A one-dimensional mixture of three Bose gases and one Fermi gas with contact repulsion

Spinless particles fill an infinite line, with ħ = 1, total density 1 and pair potentials λc δ(x − x′). We bound the ground-state energy per particle, E, at λ = 0.05, 0.1, 1 and 2.

Species | Density | Mass | c with A | c with B | c with C | c with D
A (boson) | 0.1 | 1 | 6 | 5 | 0 | 0
B (boson) | 0.2 | 0.5 | 5 | 5 | 1 | 2
C (boson) | 0.5 | 5 | 0 | 1 | 2 | 1
D (fermion) | 0.2 | 5 | 0 | 2 | 1 | –

Bounds on E and e(γ) are rounded outwards (lower ones down, upper ones up). Gaps come from the printed numbers.

A Lieb–Liniger gas of density n, inverse mass μ and coupling g has the energy density μn³e(γ)/2, with γ = g/(μn). Here e rises from γ at weak coupling to π²/3, and is enclosed from its integral equation, at the unrounded γ. The lowest state of any symmetry is bosonic, so this is a lower bound for any set of species that share μ and g. Split H into such pieces, where the μ's of those that hold a species add to at most its 1/mass, and the g's of those that hold a pair to at most its λc. The pieces' energies add to a lower bound. Like fermions never meet, so their coupling counts as ∞.

λ | Piece | n | μ | g | γ | e(γ) ≥ | Energy
0.05 | BCD | 0.9 | 0.11 | 0.05 | 0.505 | 0.3690 | 0.01480
0.05 | AB | 0.3 | 0.94 | 0.178 | 0.631 | 0.4438 | 0.00563
0.05 | BD | 0.4 | 0.024 | 0.022 | 2.29 | 1.147 | 0.00088
0.05 | A | 0.1 | 0.06 | 0.122 | 20.3 | 2.732 | 0.00008
0.05 | C | 0.5 | 0.09 | 0.05 | 1.11 | 0.6923 | 0.00389
0.05 | D | 0.2 | 0.066 | ∞ | ∞ | 3.289 | 0.00087
So E ≥ 0.0261. Unused coupling: AB 0.072, BD 0.028.
0.1 | BCD | 0.9 | 0.12 | 0.1 | 0.926 | 0.6023 | 0.02634
0.1 | AB | 0.3 | 1 | 0.31 | 1.03 | 0.6553 | 0.00885
0.1 | BD | 0.4 | 0.075 | 0.086 | 2.87 | 1.316 | 0.00316
0.1 | B | 0.2 | 0.805 | 0.004 | 0.0248 | 0.02322 | 0.00007
0.1 | C | 0.5 | 0.08 | 0.1 | 2.50 | 1.211 | 0.00606
0.1 | D | 0.2 | 0.005 | ∞ | ∞ | 3.289 | 0.00007
So E ≥ 0.0445. Unused coupling: AA 0.29, AB 0.19, BD 0.014.
1 | BCD | 0.9 | 0.2 | 1 | 5.56 | 1.855 | 0.1352
1 | AB | 0.3 | 1 | 3.2 | 10.7 | 2.355 | 0.0318
1 | B | 0.2 | 0.8 | 0.8 | 5.00 | 1.768 | 0.0057
So E ≥ 0.172. Unused coupling: AA 2.8, AB 1.8, BD 1, CC 1.
2 | BCD | 0.9 | 0.2 | 2 | 11.1 | 2.383 | 0.1737
2 | AB | 0.3 | 1 | 6.1 | 20.3 | 2.732 | 0.0369
2 | B | 0.2 | 0.8 | 1.9 | 11.9 | 2.427 | 0.0078
So E ≥ 0.218. Unused coupling: AA 5.9, AB 3.9, BD 2, CC 2.

From above, a group of species shares one Lieb–Liniger wavefunction, with μ averaged over its particles and g over its pairs. Groups that overlap are independent, and add the mean field λc n n′ for each two of their species. Separate domains divide the line; n is then the density inside one, and its energy is weighted by its share.

λ | Group | Domain (share) | n | μ | g | γ | e(γ) ≤ | Energy
0.05 | AB | 1 (1) | 0.3 | 5/3 | 23/90 | 0.511 | 0.3728 | 0.00839
0.05 | C | 1 (1) | 0.5 | 0.2 | 0.1 | 1.00 | 0.6393 | 0.00799
0.05 | D | 1 (1) | 0.2 | 0.2 | ∞ | ∞ | 3.290 | 0.00263
Mean field adds 0.01400, so E ≤ 0.0331.
0.1 | AB | 1 (1) | 0.3 | 5/3 | 23/45 | 1.02 | 0.6501 | 0.01463
0.1 | C | 1 (1) | 0.5 | 0.2 | 0.2 | 2.00 | 1.051 | 0.01314
0.1 | D | 1 (1) | 0.2 | 0.2 | ∞ | ∞ | 3.290 | 0.00263
Mean field adds 0.02800, so E ≤ 0.0584.
1 | A | 1 (0.27) | 10/27 | 1 | 6 | 16.2 | 2.616 | 0.0179
1 | D | 1 (0.27) | 20/27 | 0.2 | ∞ | ∞ | 3.290 | 0.0361
1 | B | 2 (0.73) | 20/73 | 2 | 5 | 9.13 | 2.245 | 0.0337
1 | C | 2 (0.73) | 50/73 | 0.2 | 2 | 14.6 | 2.557 | 0.0600
Mean field adds 0.1370, so E ≤ 0.285.
2 | A | 1 (0.45) | 2/9 | 1 | 12 | 54.0 | 3.060 | 0.0076
2 | C | 1 (0.45) | 10/9 | 0.2 | 4 | 18.0 | 2.672 | 0.1649
2 | B | 2 (0.35) | 4/7 | 2 | 10 | 8.75 | 2.214 | 0.1446
2 | D | 3 (0.2) | 1 | 0.2 | ∞ | ∞ | 3.290 | 0.0658
So E ≤ 0.383.

Method | λ = 0.05 | λ = 0.1 | λ = 1 | λ = 2
E ≥, pieces of one species (0.03 s per λ) | 0.0148 | 0.0227 | 0.057 | 0.064
E ≥, pieces of up to two species (0.08 s) | 0.0246 | 0.0410 | 0.131 | 0.152
E ≥, pieces of up to three species (0.09 s) | 0.0261 | 0.0445 | 0.172 | 0.218
E ≥, pieces of up to four species (0.09 s) | 0.0261 | 0.0445 | 0.172 | 0.218
E ≤, all independent | 0.0339 | 0.0608 | 0.438 | 0.825
E ≤, one group | 1.0528 | 1.0528 | 1.053 | 1.053
E ≤, all apart | 0.0818 | 0.1300 | 0.454 | 0.558
E ≤, best grouping | 0.0331 | 0.0584 | 0.285 | 0.383
best gap/upper bound | 21% | 24% | 40% | 43%